A four-state model of the dipole moment μ_z of iodine monochloride, bounded by hand

Iodine monochloride, ICl, has a bond of 2.35 Å, with z pointing from I to Cl. Take the Coulomb Hamiltonian Ĥ of 8 electrons (34 more are frozen) in 8 orbitals: 4π⁴ 5π⁴ of Hartree–Fock (RHF) in def2-TZVP (whose core potential replaces a further 28 electrons, not counted in the labels), and the span of their 4 most occupied MP2 natural virtuals. A is the dipole moment μ_z, Σqz over all charges q, about the centre of nuclear charge (in D).

Keep only the RHF determinant Φ and the normalized parts 5π² → 2δ² of ĤΦ, 4π² → 3δ² of ĤΦ and 4π 5π → 3δ² of ĤΦ. In that order, rounding defines a finite model. With rows separated by semicolons, the energy above Φ's, in 0.01 Eh, is
H = [0, 13, 18, 13; 13, 129, 0, 0; 18, 0, 187, −7; 13, 0, −7, 192],
and A = −1.435 + 0.1B, with
B = [0, 0, 0, 0; 0, 27, 0, 0; 0, 0, −31, 61; 0, 0, 61, −103].
Enclose ⟨B⟩ in the lowest eigenvector ψ of H, whose eigenvalue is E₀. Bounds are rounded outwards.

The bounds on s² and 2sΔ, and the second proof's energy U, are rounded up before they are used. Widths and the percentage come from the printed numbers.

Without its first row and column, H has Gershgorin discs that start at 129, 187 − 7 = 180 and 192 − 7 = 185. By interlacing, its second eigenvalue is at least β = 129. The discs of B give −164 ≤ B ≤ 30. A trial vector with mean energy U and variance σ² is within an angle of ψ whose sine s obeys s² ≤ σ²/(σ² + (β − U)²). If B has mean b and variance Δ² in it, splitting ψ along and across it gives b − 2sΔ − s²(b + 164) ≤ ⟨B⟩ ≤ b + 2sΔ + s²(30 − b).

Φ itself has U = b = 0, σ² = 13² + 18² + 13² = 662 and Δ² = 0. So s² ≤ 662/(662 + 129²) ≈ 0.0383, 2sΔ ≤ 0, and ⟨B⟩ lies in [−6.3, 1.2].

First-order perturbation theory gives (1, −13/129, −18/187, −13/192), and 20 times that rounds to v = (20, −2, −2, −1). Then v·v = 409, Hv = (−75, 2, −7, 82) and Bv = (0, −54, 1, −19), so U = −1572/409 ≈ −3.8435, σ² = 12402/409 − U² ≈ 15.550, b = 125/409 ≈ 0.306 and Δ² = 3278/409 − b² ≈ 7.921. So s² ≤ 15.550/(15.550 + 132.844²) ≈ 0.000881, 2sΔ ≤ 0.168, and ⟨B⟩ lies in [−0.01, 0.50].

Correcting each entry but the first by its residual over H_ii − U gives (20, −2 + 5.7/132.8, −2 + 14.7/190.8, −1 − 78.2/195.8), and 5 times that rounds to v = (100, −10, −10, −7). Then v·v = 10249, Hv = (−401, 10, −21, 26) and Bv = (0, −270, −117, 111), so U = −40172/10249 ≈ −3.919602, σ² = 162018/10249 − U² ≈ 0.44490, b = 3093/10249 ≈ 0.302 and Δ² = 98910/10249 − b² ≈ 9.560. So s² ≤ 0.44490/(0.44490 + 132.92²) ≈ 2.52×10⁻⁵, 2sΔ ≤ 0.0311, and ⟨B⟩ lies in [0.266, 0.334].

A second proof needs no gap. If H + λB − L is positive, its mean in ψ gives λ⟨B⟩ ≥ L − E₀ ≥ L − U, with U = −3.9196 from the last v. Each L is just under the lowest eigenvalue of H + λB, found numerically, at the best of 12 round λ of each sign. For λ = 0.2 and L = −3.8681 that matrix is [3.8681, 13, 18, 13; 13, 138.2681, 0, 0; 18, 0, 184.6681, 5.2; 13, 0, 5.2, 175.2681]. Eliminating from the last row up, exactly but shown rounded, leaves [2.90386, 13, 17.61431; 13, 138.2681, 0; 17.61431, 0, 184.51382], then [1.22234, 13; 13, 138.2681], and finally 1.22234 − 13²/138.2681 ≈ 8×10⁻⁵. All pivots are positive, so ⟨B⟩ ≥ (−3.8681 + 3.9196)/0.2 = 0.2575.

For λ = −0.2 and L = −3.9815 that matrix is [3.9815, 13, 18, 13; 13, 127.5815, 0, 0; 18, 0, 197.1815, −19.2; 13, 0, −19.2, 216.5815]. Eliminating from the last row up, exactly but shown rounded, leaves [3.20119, 13, 19.15245; 13, 127.5815, 0; 19.15245, 0, 195.47942], then [1.3247, 13; 13, 127.5815], and finally 1.3247 − 13²/127.5815 ≈ 5×10⁻⁵. All pivots are positive, so ⟨B⟩ ≤ (−3.9815 + 3.9196)/(−0.2) = 0.3095.

The second proof's interval is 1.3 times narrower than the first proof's best. Together they put ⟨B⟩ in [0.266, 0.3095], and this model's ⟨A⟩ in [−1.4084, −1.40405] D. Diagonalization (uncertified) gives E₀ = −3.9221, a second eigenvalue of 130.2 against β = 129, and ⟨B⟩ = 0.284, of whose size the width is 15%. With all ¹A₁ states of these orbitals, ⟨A⟩ would be −1.44; the bounds cover neither the truncation nor the rounding.